A wire with two sharp bends

A hard-walled strip of width 1 has mitred corners. Its centre line comes from infinity, turns 105° left at A, runs 1.5, turns 45° right at B, and goes on for ever. Bound the eigenvalues λₙ of −∇² below the continuum's edge π².

Bounds are rounded outwards (lower ones down, upper ones up). Gaps and binding energies come from the printed numbers.

Let the two leads start 1/4 beyond the first and last inner corners. Cut each lead off. A hard wall at the cut raises the levels. A Robin wall with the coefficient κ = √(t − ε), where t is that lead's threshold, can only lower any level that lies below the energy ε. With ε at the edge, finite elements (Lehmann–Goerisch from below, Ritz from above) bracket the count:

lead kept, in widths | Robin levels ≥ | hard levels ≤ | count | time
0 | 8.095, 10.71 | 9.656, 14.66 | 1 | 0.3 s
1/2 | 8.433, 10.34 | 8.862, 12.25 | 1 | 0.4 s
3/2 | 8.583, 10.08 | 8.633, 10.85 | 1 | 0.5 s

Putting ε at the level gives the lower bound below, and trial tails that decay at the rate κ give the upper one. Binding is the edge minus the upper bound.

n | κ | lower | upper | binding/edge | gap/binding
1 | 1.121 | 8.6083 | 8.6100 | 12.8% | 0.13%

So exactly one level lies below the edge. By the same method, a lone bend has its lowest level in [9.8208, 9.8210] at 45° and [8.6429, 8.6454] at 105°. So by the upper bounds λ₁ binds 1.03 times as strongly as the sharpest bend alone. The table gives the trial probabilities (uncertified).

n | AB | both ends
1 | 47.7% | 52.3%